Local energies for the three-state quantum Potts model on a square pyramid

The bonds ⟨ij⟩ are 1–2, 1–4, 1–5, 2–3, 2–5, 3–4, 3–5, 4–5. Each site has one of three colours. A bond with equal colours has energy J, and each change of one site's colour has amplitude −h. Enclose the lowest eigenvalue E₀ for
  (a) J = 4; h = 1 on site 5 and 3 elsewhere
  (b) J = 3; h = 2

Bounds are rounded outwards (lower ones down, upper ones up). Percentages come from the rounded numbers as printed.

(a) No off-diagonal element is positive, so by Perron–Frobenius some ground state is nonnegative and has every symmetry. Up to the site permutations (1 2 3 4) and (1 3), and renaming the colours, the amplitudes (with their weights) are ψ₁ on AAAAA (3), ψ₂ on AAAAB (6), ψ₃ on AAABA (24), ψ₄ on AAABB (24), ψ₅ on AAABC (24), ψ₆ on AABBA (24), ψ₇ on AABBC (12), ψ₈ on AABCA (24), ψ₉ on AABCB (48), ψ₁₀ on ABABA (12), ψ₁₁ on ABABC (6), ψ₁₂ on ABACA (12), ψ₁₃ on ABACB (24). The weight w counts the configurations that share an amplitude. H is symmetric for the squared norm Σ wψ², and ⟨H⟩ = Σ wψ(Hψ)/Σ wψ². On the amplitudes, H acts as
  (Hψ)₁ = 32ψ₁ − 2ψ₂ − 24ψ₃
  (Hψ)₂ = −ψ₁ + 15ψ₂ − 12ψ₄ − 12ψ₅
  (Hψ)₃ = −3ψ₁ + 17ψ₃ − ψ₄ − ψ₅ − 6ψ₆ − 6ψ₈ − 3ψ₁₀ − 3ψ₁₂
  (Hψ)₄ = −3ψ₂ − ψ₃ + 12ψ₄ − 4ψ₅ − 6ψ₆ − 6ψ₉ − 3ψ₁₀ − 3ψ₁₃
  (Hψ)₅ = −3ψ₂ − ψ₃ − 4ψ₄ + 8ψ₅ − 6ψ₇ − 6ψ₉ − 3ψ₁₁ − 3ψ₁₃
  (Hψ)₆ = −6ψ₃ − 6ψ₄ + 15ψ₆ − ψ₇ − 6ψ₈ − 6ψ₉
  (Hψ)₇ = −12ψ₅ − 2ψ₆ + 8ψ₇ − 12ψ₉
  (Hψ)₈ = −6ψ₃ − 6ψ₆ + 12ψ₈ − 8ψ₉ − 6ψ₁₃
  (Hψ)₉ = −3ψ₄ − 3ψ₅ − 3ψ₆ − 3ψ₇ − 4ψ₈ + 4ψ₉ − 3ψ₁₂ − 3ψ₁₃
  (Hψ)₁₀ = −6ψ₃ − 6ψ₄ + 7ψ₁₀ − ψ₁₁ − 6ψ₁₂ − 6ψ₁₃
  (Hψ)₁₁ = −12ψ₅ − 2ψ₁₀ − 12ψ₁₃
  (Hψ)₁₂ = −6ψ₃ − 12ψ₉ − 6ψ₁₀ + 8ψ₁₂ − 2ψ₁₃
  (Hψ)₁₃ = −3ψ₄ − 3ψ₅ − 6ψ₈ − 6ψ₉ − 3ψ₁₀ − 3ψ₁₁ − ψ₁₂ + 3ψ₁₃
The row sums are 6, −10, −6, −14, −18, −10, −18, −14, −18, −18, −26, −18, −22, so E₀ ≥ −26 (Gershgorin).

For any positive ψ, the lowest level is a weighted average of the entry-by-entry ratios Hψ/ψ, as the overlap of ψ with that nonnegative ground state shows. So the least ratio is a lower bound (Barta), while ⟨H⟩ is an upper bound. ψ = (2, 3, 3, 4, 4, 3, 4, 4, 4, 4, 6, 4, 5) gives Hψ = (−14, −53, −29, −49, −77, −49, −70, −50, −72, −74, −116, −68, −91), with ratios of about −7, −17.67, −9.67, −12.25, −19.25, −16.33, −17.5, −12.5, −18, −18.5, −19.33, −17, −18.2. The least gives E₀ ≥ −58/3 ≥ −19.3334, and ⟨H⟩ = (−84 − 954 − 2088 − 4704 − 7392 − 3528 − 3360 − 4800 − 13824 − 3552 − 4176 − 3264 − 10920)/(12 + 54 + 216 + 384 + 384 + 216 + 192 + 384 + 768 + 192 + 216 + 192 + 600) ≤ −16.4425.

ψ = (4, 8, 6, 9, 12, 7, 12, 9, 11, 11, 20, 11, 14) gives Hψ = (−32, −136, −93, −153, −210, −117, −194, −142, −187, −183, −334, −174, −245), with ratios of about −8, −17, −15.5, −17, −17.5, −16.71, −16.17, −15.78, −17, −16.64, −16.7, −15.82, −17.5. The least gives E₀ ≥ −35/2 = −17.5, and ⟨H⟩ = (−384 − 6528 − 13392 − 33048 − 60480 − 19656 − 27936 − 30672 − 98736 − 24156 − 40080 − 22968 − 82320)/(48 + 384 + 864 + 1944 + 3456 + 1176 + 1728 + 1944 + 5808 + 1452 + 2400 + 1452 + 4704) ≤ −16.8258.

Hence −17.5 ≤ E₀ ≤ −16.8258, a gap of 4.0% of the trial energy's depth below the best unsymmetrized configuration (at 0). Numerically (uncertified) E₀ ≈ −16.8460, so the lower bound has 97% of the slack.

(b) Now
  (Hψ)₁ = 24ψ₁ − 4ψ₂ − 16ψ₃
  (Hψ)₂ = −2ψ₁ + 10ψ₂ − 8ψ₄ − 8ψ₅
  (Hψ)₃ = −2ψ₁ + 13ψ₃ − 2ψ₄ − 2ψ₅ − 4ψ₆ − 4ψ₈ − 2ψ₁₀ − 2ψ₁₂
  (Hψ)₄ = −2ψ₂ − 2ψ₃ + 9ψ₄ − 4ψ₅ − 4ψ₆ − 4ψ₉ − 2ψ₁₀ − 2ψ₁₃
  (Hψ)₅ = −2ψ₂ − 2ψ₃ − 4ψ₄ + 6ψ₅ − 4ψ₇ − 4ψ₉ − 2ψ₁₁ − 2ψ₁₃
  (Hψ)₆ = −4ψ₃ − 4ψ₄ + 10ψ₆ − 2ψ₇ − 4ψ₈ − 4ψ₉
  (Hψ)₇ = −8ψ₅ − 4ψ₆ + 6ψ₇ − 8ψ₉
  (Hψ)₈ = −4ψ₃ − 4ψ₆ + 9ψ₈ − 8ψ₉ − 4ψ₁₃
  (Hψ)₉ = −2ψ₄ − 2ψ₅ − 2ψ₆ − 2ψ₇ − 4ψ₈ + 2ψ₉ − 2ψ₁₂ − 2ψ₁₃
  (Hψ)₁₀ = −4ψ₃ − 4ψ₄ + 4ψ₁₀ − 2ψ₁₁ − 4ψ₁₂ − 4ψ₁₃
  (Hψ)₁₁ = −8ψ₅ − 4ψ₁₀ − 8ψ₁₃
  (Hψ)₁₂ = −4ψ₃ − 8ψ₉ − 4ψ₁₀ + 6ψ₁₂ − 4ψ₁₃
  (Hψ)₁₃ = −2ψ₄ − 2ψ₅ − 4ψ₈ − 4ψ₉ − 2ψ₁₀ − 2ψ₁₁ − 2ψ₁₂ + ψ₁₃
The row sums are 4, −8, −5, −11, −14, −8, −14, −11, −14, −14, −20, −14, −17, so E₀ ≥ −20.

ψ = (2, 3, 3, 4, 4, 3, 4, 4, 4, 4, 6, 4, 5) gives Hψ = (−12, −38, −25, −38, −58, −38, −52, −40, −56, −60, −88, −56, −71), with ratios of about −6, −12.67, −8.33, −9.5, −14.5, −12.67, −13, −10, −14, −15, −14.67, −14, −14.2. The least gives E₀ ≥ −15, and ⟨H⟩ = (−72 − 684 − 1800 − 3648 − 5568 − 2736 − 2496 − 3840 − 10752 − 2880 − 3168 − 2688 − 8520)/(12 + 54 + 216 + 384 + 384 + 216 + 192 + 384 + 768 + 192 + 216 + 192 + 600) = −8142/635 ≤ −12.8220.

ψ = (4, 8, 6, 9, 12, 7, 11, 9, 11, 12, 19, 11, 14) gives Hψ = (−32, −96, −82, −119, −146, −92, −146, −115, −142, −150, −256, −150, −192), with ratios of about −8, −12, −13.67, −13.22, −12.17, −13.14, −13.27, −12.78, −12.91, −12.5, −13.47, −13.64, −13.71. The least gives E₀ ≥ −96/7 ≥ −13.7143, and ⟨H⟩ = (−384 − 4608 − 11808 − 25704 − 42048 − 15456 − 19272 − 24840 − 74976 − 21600 − 29184 − 19800 − 64512)/(48 + 384 + 864 + 1944 + 3456 + 1176 + 1452 + 1944 + 5808 + 1728 + 2166 + 1452 + 4704) ≤ −13.0572.

Hence −13.7143 ≤ E₀ ≤ −13.0572, a gap of 5.0% of the trial energy's depth below the best unsymmetrized configuration (at 0). Numerically E₀ ≈ −13.0732, so the lower bound has 98% of the slack.